Ground-state energy of soft matter in 5 dimensions with the flat-topped repulsion exp(−(r/0.86)⁴)

Identical classical particles lie in 5 dimensions at mean density 1, with the pair energy v(r) = exp(−(r/0.86)⁴). They may coincide. Bound e₀, the infimum of the energy per particle e over all periodic configurations, with any cell and any number of particles in it.

Bounds are rounded outwards (lower ones down, upper ones up). Unless stated otherwise, gaps come from the printed bounds, and shares of the gap are rounded so that they add up.

Poisson summation gives, for any smooth and rapidly falling radial h,
e = [ĥ(0) − h(0)]/2 + ½ Σ n (v − h)(r) + ½ Σ m ĥ(k),
where n is the mean number of partners at distance r, m ≥ 0 is the Bragg intensity at |k| > 0 (1 for each reciprocal vector of a lattice), and transforms use exp(−2πik·x). The first term is Cohn and Kumar's bound if h ≤ v and ĥ ≥ 0. Numerically v̂(0) = 2.806, and v̂ dips to −0.036 at k = 1.20, so h = v isn't allowed. The D₅* crystal has its first Bragg shell at 1.231, and putting that at the dip would take (1.231/1.20)⁵ = 1.1 particles per site.

The best trial crystal from a wider scan, and four of its rivals, with each pair on a site costing v(0) = 1. Both v and e use the unrounded r, and e covers all shells, with the tail bounded.
crystal | per site | first three r (n) on other sites | v(r) | e, at most
D₅ | 1 | 1.231 (40), 1.741 (90), 2.132 (240) | 0.0150, 5.1×10⁻⁸, <10⁻¹² | 0.3000
D₅* | 1 | 1.149 (10), 1.284 (32), 1.625 (40) | 0.0415, 0.00692, 2.96×10⁻⁶ | 0.3181
A₅⁺³ | 1 | 1.202 (30), 1.473 (30), 1.901 (132) | 0.0219, 0.000184, 4.2×10⁻¹¹ | 0.3310
D₅ | 2 | 1.414 (80), 2 (180), 2.449 (480) | 0.000667, <10⁻¹², <10⁻¹² | 0.527
A₅⁺³ | 2 | 1.381 (60), 1.692 (60), 2.184 (264) | 0.00129, 3.14×10⁻⁷, <10⁻¹² | 0.539

A certificate of degree 3. With x = πr² and y = πk², the transform takes x, x², x³ times e⁻ˣ to 2.5 − y, 8.75 − 7y + y², 39.375 − 47.25y + 13.5y² − y³ times e⁻ʸ. So
h = (0.996 + 0.122x + 0.148x² − 0.0316x³) e⁻ˣ has
ĥ = (1.35175 + 0.3351y − 0.2786y² + 0.0316y³) e⁻ʸ.
Interval arithmetic proves h ≤ v and ĥ ≥ 0. It's nearly tight at r = 0 (v = 1.000, h = 0.9960), r = 1.3 (v = 0.005400, h = 0.005372) and k = 1.28 (ĥ = 2.7×10⁻⁵). With ĥ(0) = 1.3518 it gives e₀ ≥ 0.17.

Higher degrees, verified in the same way, with the best of five widths. Gaps are relative to the upper bound. The shells (uncertified) are the first with a weight over 0.001 in the relaxed optimum, the cheapest n, m ≥ 0 that obey Poisson's formula to that degree. No configuration need have them.
degree | x/πr² | r (n) | k (m) | lower bound | gap | seconds (for that width)
3 | 1 | 0 (0.046), 1.305 (62.4) | 1.281 (59.6) | 0.179 | 40% | 0.09
7 | 1 | 0 (0.093), 1.288 (54.7), 2.004 (299) | 1.243 (50), 1.934 (272) | 0.2242 | 25% | 0.1
15 | 1 | 0 (0.1), 1.285 (53.3), 1.954 (221) | 1.239 (48.6), 1.883 (202) | 0.2310 | 23% | 0.2
27 | 1 | 0 (0.1), 1.284 (53.2), 1.95 (216) | 1.239 (48.6), 1.881 (198) | 0.2313 | 23% | 0.3
41 | 2 | 0 (0.1), 1.284 (53.2), 1.95 (216) | 1.238 (48.6), 1.88 (198) | 0.2313 | 23% | 0.6
So 0.2313 ≤ e₀ ≤ 0.3000.

The gap, from unrounded values, shell by shell in the best trial state:
shell | n or m | share of gap
r = 1.231 | 40 | 30.9%
r = 1.741 | 90 | 27.1%
r = 2.132 | 240 | 3.0%
k = 1.149 | 10 | 13.8%
k = 1.284 | 32 | 5.2%
k = 1.625 | 40 | 17.0%
Farther shells supply 3.0%.

The last h also proves e₀ ≥ 0.7313ρ − 0.5 at every density ρ.